Testing the largest local energy for a quadratic-plus-quartic potential in five dimensions

(a) A particle in five dimensions has H = −∇² + V with V = 4r⁴ − 9r² (ħ²/2m = 1). E₀ is its lowest energy. The ground state has no node, so work among radial states. Here ∇²ψ = ψ″ + 4ψ′/r, with weight r⁴. Let φ > 0 have −φ′/φ = W, where W = 4r² − r/2. Prove or refute the claim E₀ ≤ sup Hφ/φ.
(b) A particle in five dimensions has H = −∇² + V with V = 4r⁴ − 9r² (ħ²/2m = 1). E₀ is its lowest energy with angular momentum ℓ = 2. Writing ψ = r²Yf(r), with Y a spherical harmonic, makes f a radial function in 9 dimensions, with ∇²f = f″ + 8f′/r and weight r⁸. Let φ > 0 stand for f and have −φ′/φ = W, where W = 3r² − r/2. Prove or refute the claim E₀ ≤ sup Hφ/φ.
(c) A particle in five dimensions has H = −∇² + V with V = 4r⁴ − 9r² (ħ²/2m = 1). E₀ is its lowest energy with angular momentum ℓ = 3. Writing ψ = r³Yf(r), with Y a spherical harmonic, makes f a radial function in 11 dimensions, with ∇²f = f″ + 10f′/r and weight r¹⁰. Let φ > 0 stand for f and have −φ′/φ = W, where W = 3r² − r/2. Prove or refute the claim E₀ ≤ sup Hφ/φ.

Bounds are rounded outwards (lower ones down, upper ones up). Gaps and percentages come from the rounded numbers as printed.

(a) The local energy is U = Hφ/φ = V + div W − W², where div W = W′ + 4W/r. Here
  div W = 24r − 5/2 and W² = 16r⁴ − 4r³ + r²/4
  U = −12r⁴ + 4r³ − 37r²/4 + 24r − 5/2
  25/3 − U = 12r⁴ − 4r³ + 37r²/4 − 24r + 65/6 = (r − 2/3)²(12r² + 12r + 141/28) + (625/42)(r − 19/25)² ≥ 0
so sup U ≤ 25/3 < 8.334. As φ = e^(r²/4 − 4r³/3) decays, its energy is an average of U, and the claim is true.

The other half of Barta's inequality, E₀ ≥ inf U, holds for any other W too, and needs no decay. With W = kr² + br + a/r, U = (4 − k²)r⁴ − 2bkr³ − (b² + 9)r² + (6k − 2ak)r + 5b − 2ab + (3a − a²)/r², and inf U is largest near a = 0.118, b = −0.658 and k = 2.00. For W = 2r² − 2r/3 + 1/(8r),
  div W = 12r − 10/3 + 3/(8r²) and W² = 4r⁴ − 8r³/3 + 4r²/9 + r/2 − 1/6 + 1/(64r²)
  U = 8r³/3 − 85r²/9 + 23r/2 − 19/6 + 23/(64r²)
  r²(U − 47/25) = 8r⁵/3 − 85r⁴/9 + 23r³/2 − 757r²/150 + 23/64 = (r − 5/4)²[(8/3)r(r − 2/3)² + (7/9)(r − 43/84)² + 701/81000] + (1681/31500)(r − 235/328)² ≥ 0
so E₀ ≥ 47/25 = 1.88.

Upper bound. Take ψ = (1 + 2r²)χ with χ = e^(−3r²/2), so that ψ′/χ = r − 6r³. Averaging over the normalized χ², ⟨rⁿ⁺²⟩/⟨rⁿ⟩ = (n + 5)/6, so ⟨r²⟩ = 5/6, ⟨r⁴⟩ = 35/36, ⟨r⁶⟩ = 35/24 and ⟨r⁸⟩ = 385/144. Then
  norm = ⟨4r⁴ + 4r² + 1⟩ = 35/9 + 10/3 + 1 = 74/9
  kinetic = ⟨36r⁶ − 12r⁴ + r²⟩ = 105/2 − 35/3 + 5/6 = 125/3
  potential = ⟨16r⁸ − 20r⁶ − 32r⁴ − 9r²⟩ = 385/9 − 175/6 − 280/9 − 15/2 = −25
and E₀ ≤ (125/3 − 25)/(74/9) = 75/37 < 2.028.

So 1.880 ≤ E₀ ≤ 2.028, a gap of 2.1% of the zero-point energy (7.01). Numerically (uncertified) E₀ ≈ 1.9508. On the same scale the lower bound misses it by 1.0%, and the upper bounds 8.334 and 2.028 by 91% and 1.1%.

(b) The local energy is U = Hφ/φ = V + div W − W², where div W = W′ + 8W/r. Here
  div W = 30r − 9/2 and W² = 9r⁴ − 3r³ + r²/4
  U = −5r⁴ + 3r³ − 37r²/4 + 30r − 9/2
  43/3 − U = 5r⁴ − 3r³ + 37r²/4 − 30r + 113/6 = (r − 1)²(5r² + 7r + 35/2) + (3/4)(r − 4/3)² ≥ 0
so sup U ≤ 43/3 < 14.334. As φ = e^(r²/4 − r³) decays, its energy is an average of U, and the claim is true.

With W = kr² + br + a, U = (4 − k²)r⁴ − 2bkr³ − (2ak + b² + 9)r² + (10k − 2ab)r + 9b − a² + 8a/r, and inf U is largest near a = 0.571, b = −0.604 and k = 2.00. For W = 2r² − 3r/5 + 17/30,
  div W = 20r − 27/5 + 68/(15r) and W² = 4r⁴ − 12r³/5 + 197r²/75 − 17r/25 + 289/900
  U = 12r³/5 − 872r²/75 + 517r/25 − 5149/900 + 68/(15r)
  r(U − 5129/500) = 12r⁴/5 − 872r³/75 + 517r²/25 − 35953r/2250 + 68/15 = (r − 9/10)²[(12/5)(r − 137/90)² + 2857/292500] + (11449/877500)(r − 1353/1070)² ≥ 0
so E₀ ≥ 5129/500 = 10.258.

Upper bound. Take f = χ = r² e^(−2r²), so that f′/χ = 2/r − 4r. Averaging over the normalized χ², ⟨rⁿ⁺²⟩/⟨rⁿ⟩ = (n + 13)/8, so ⟨1/r²⟩ = 8/11, ⟨r²⟩ = 13/8 and ⟨r⁴⟩ = 195/64. Then
  kinetic = ⟨16r² − 16 + 4/r²⟩ = 26 − 16 + 32/11 = 142/11
  potential = ⟨4r⁴ − 9r²⟩ = 195/16 − 117/8 = −39/16
and E₀ ≤ 142/11 − 39/16 = 1843/176 < 10.472.

So 10.258 ≤ E₀ ≤ 10.472, a gap of 1.4% of the height above the bottom of the well (15.3). Numerically (uncertified) E₀ ≈ 10.2803. On the same scale the lower bound misses it by 0.15%, and the upper bounds 14.334 and 10.472 by 26% and 1.3%.

(c) The local energy is U = Hφ/φ = V + div W − W², where div W = W′ + 10W/r. Here
  div W = 36r − 11/2 and W² = 9r⁴ − 3r³ + r²/4
  U = −5r⁴ + 3r³ − 37r²/4 + 36r − 11/2
  98/5 − U = 5r⁴ − 3r³ + 37r²/4 − 36r + 251/10 = (r − 11/10)²(5r² + 8r + 518/25) + (2/25)(r − 3/5)² ≥ 0
so sup U ≤ 98/5 = 19.6. As φ = e^(r²/4 − r³) decays, its energy is an average of U, and the claim is true.

With W = ar, U = 4r⁴ − (a² + 9)r² + 11a, and inf U is largest near a = 2.70. For W = 3r,
  div W = 33 and W² = 9r²
  U = 4r⁴ − 18r² + 33
  U − 51/4 = 4r⁴ − 18r² + 81/4 = 4(r² − 9/4)² ≥ 0
so E₀ ≥ 51/4 = 12.75.

Upper bound. Take f = χ = r² e^(−2r²), so that f′/χ = 2/r − 4r. Averaging over the normalized χ², ⟨rⁿ⁺²⟩/⟨rⁿ⟩ = (n + 15)/8, so ⟨1/r²⟩ = 8/13, ⟨r²⟩ = 15/8 and ⟨r⁴⟩ = 255/64. Then
  kinetic = ⟨16r² − 16 + 4/r²⟩ = 30 − 16 + 32/13 = 214/13
  potential = ⟨4r⁴ − 9r²⟩ = 255/16 − 135/8 = −15/16
and E₀ ≤ 214/13 − 15/16 = 3229/208 < 15.53.

So 12.75 ≤ E₀ ≤ 15.53, a gap of 14% of the height above the bottom of the well (20.5). Numerically (uncertified) E₀ ≈ 15.443. On the same scale the lower bound misses it by 13%, and the upper bounds 19.60 and 15.53 by 20% and 0.42%.